Density-matrix conditions for a nine-site piece of the triangular lattice in the Hubbard model

The sites, with one orbital each, lie on a triangular grid:

 1   2   3
   4       5   6
 7   8       9

The 11 nearest-neighbour bonds are 1–2–3, 5–6, 7–8, 1–4, 2–4, 3–5, 4–7, 4–8, 5–9 and 6–9. The Hamiltonian is H = −Σ tᵢⱼhᵢⱼ + U Σ nᵢ↑nᵢ↓, where hᵢⱼ = Σσ (c†ᵢσ cⱼσ + h.c.) hops along a bond. The hopping tᵢⱼ is 2 on 2–4, and 1 on the other bonds, with U = 2.

We bound E₀, the lowest energy of this finite lattice model with 10 electrons and any spin, by minimizing ⟨H⟩ under conditions that every two-electron density matrix obeys. The dual solutions are verified in interval arithmetic.

Bounds are rounded outwards (lower ones down, upper ones up). Gaps, gains and their percentages come from the printed numbers.

The one-electron levels are −3.251, −2.170, −1.136, −0.311, 0.856, 1 (twice), 1.481 and 2.531, so 10 free electrons close a shell below a gap of 0.144. The best determinant found, with Sᶻ = 1, gives E₀ ≤ −6.729 and a Lanczos vector of spin 1 over 15,876 determinants gives E₀ ≤ −7.127, a correlation energy of 0.398.

Averaged over spin rotations and the four permutations of the sites that preserve H, the one- and two-electron density matrices have 840 distinct entries, which fix ⟨H⟩ and are tied by ⟨Σnᵢ⟩ = 10 and ⟨c†c(Σnᵢ − 10)⟩ = 0. Condition D asks for ⟨A†A⟩ ≥ 0 for every combination A of products cc, which gives blocks of 45 singlet and 36 triplet pairs. Alone, it lets all 45 electron pairs take the ground state of two electrons with the one-body terms divided by 9. That energy is at least −0.6083 for a singlet and −0.6024 for a triplet, so E₀ ≥ 45×(−0.6083) = −27.3735. This puts 7.56 electrons in one orbital.

Q does the same for c†c†, and G for c†c less a constant, with 81 charge and 81 spin operators. T1 and T2 ask for ⟨A†A + AA†⟩ ≥ 0 with A made of ccc or of c†cc, in which three-electron terms cancel; T2 has 729 spin-½ and 324 spin-3/2 operators. Symmetry splits the blocks further.

conditions | largest block | seconds | E₀ ≥ | gap/correlation energy
DQ | 30 | 0.4 | −8.085 | 241%
DG | 51 | 0.8 | −7.586 | 115%
DQG | 51 | 0.9 | −7.326 | 50%
DQG + T1 | 126 | 2.6 | −7.257 | 33%
DQG + T2 terms within a bond | 55 | 0.9 | −7.326 | 50%
DQG + T2 terms on any two sites | 139 | 1.6 | −7.312 | 46%
DQG + T1 + T2 | 385 | 31 | −7.165 | 9.5%

The optima found violate the missing conditions by these lowest eigenvalues, for A with a unit vector of coefficients over distinct products of spin orbitals.

optimum | Q (singlet, triplet) | G (charge, spin) | T1 (spin ½, 3/2) | T2 (spin ½, 3/2)
D | −3.9, −3.9 | −16, −30 | −4.0, −4.0 | −30, −30
DQ | imposed | −0.18, −0.16 | −0.082, −0.040 | −0.30, −0.22
DG | −0.063, −0.025 | imposed | −0.053, −0.031 | −0.081, −0.037
DQG | imposed | imposed | −0.029, −0.015 | −0.038, −0.025
DQG + T1 | imposed | imposed | imposed | −0.016, −0.020

A most violated T2 operator at the DQG optimum has 0.2%, 59.2% and 40.6% of its weight on one, two and three sites. Of the 0.161 that T1 and T2 gain together, T1 alone brings 43% and T2 within bonds 0%. Taking one block out of DQG lowers its unrounded bound by 0.204 for G's spin block, 0.141 for Q's singlets, 0.139 for D's singlets, 0.029 for Q's triplets and 0.022 for G's charge block, and by under 0.001 for D's triplets. Some of the uncertified optimal moments compare with the symmetry-averaged trial state's as follows.

moment | DQ | DQG | all five | trial state
⟨n₁⟩ | 1.184 | 1.163 | 1.180 | 1.188
⟨n₂⟩ | 1.078 | 1.065 | 1.065 | 1.064
⟨n₃⟩ | 1.256 | 1.272 | 1.289 | 1.310
⟨n₄⟩ | 0.970 | 0.951 | 0.954 | 0.954
⟨n₅⟩ | 1.075 | 1.056 | 1.061 | 1.059
⟨n₁↑n₁↓⟩ | 0.194 | 0.185 | 0.197 | 0.200
⟨n₂↑n₂↓⟩ | 0.159 | 0.221 | 0.237 | 0.241
⟨n₃↑n₃↓⟩ | 0.281 | 0.333 | 0.356 | 0.375
⟨n₄↑n₄↓⟩ | 0.116 | 0.170 | 0.187 | 0.192
⟨n₅↑n₅↓⟩ | 0.155 | 0.199 | 0.219 | 0.229
⟨h₁₂⟩ | 0.515 | 0.563 | 0.523 | 0.483
⟨h₁₄⟩ | 0.682 | 0.668 | 0.633 | 0.611
⟨h₂₃⟩ | 0.814 | 0.846 | 0.808 | 0.768
⟨h₂₄⟩ | 1.371 | 1.398 | 1.469 | 1.524
⟨h₃₅⟩ | 1.347 | 1.300 | 1.327 | 1.344
⟨S₁·S₂⟩ | −0.013 | −0.011 | 0.005 | 0.014
⟨S₁·S₄⟩ | −0.115 | −0.061 | −0.040 | −0.034
⟨S₂·S₃⟩ | −0.176 | −0.116 | −0.094 | −0.078
⟨S₂·S₄⟩ | −0.445 | −0.251 | −0.260 | −0.274
natural occupation 4 | 1.920 | 1.877 | 1.894 | 1.909
natural occupation 5 | 0.975 | 0.908 | 0.961 | 1.000
natural occupation 6 | 0.598 | 0.710 | 0.835 | 0.995
natural occupation 7 | 0.514 | 0.510 | 0.293 | 0.086

As the electron number N varies, the first three rungs give these lower bounds.

N | best determinant | trial spin | E₀ ≤ | DQ | DG | DQG | last gap/correlation energy
6 | −11.025 | 0 | −11.384 | −11.977 | −11.438 | −11.424 | 11%
7 | −10.862 | 1/2 | −11.261 | −12.094 | −11.383 | −11.351 | 23%
8 | −10.078 | 0 | −10.615 | −11.658 | −10.760 | −10.717 | 19%
9 | −8.497 | 1/2 | −9.050 | −10.141 | −9.327 | −9.192 | 26%
10 | −6.729 | 1 | −7.127 | −8.085 | −7.586 | −7.326 | 50%
11 | −4.875 | 1/2 | −5.107 | −5.674 | −5.563 | −5.218 | 48%
12 | −2.463 | 0 | −2.654 | −3.046 | −3.187 | −2.698 | 23%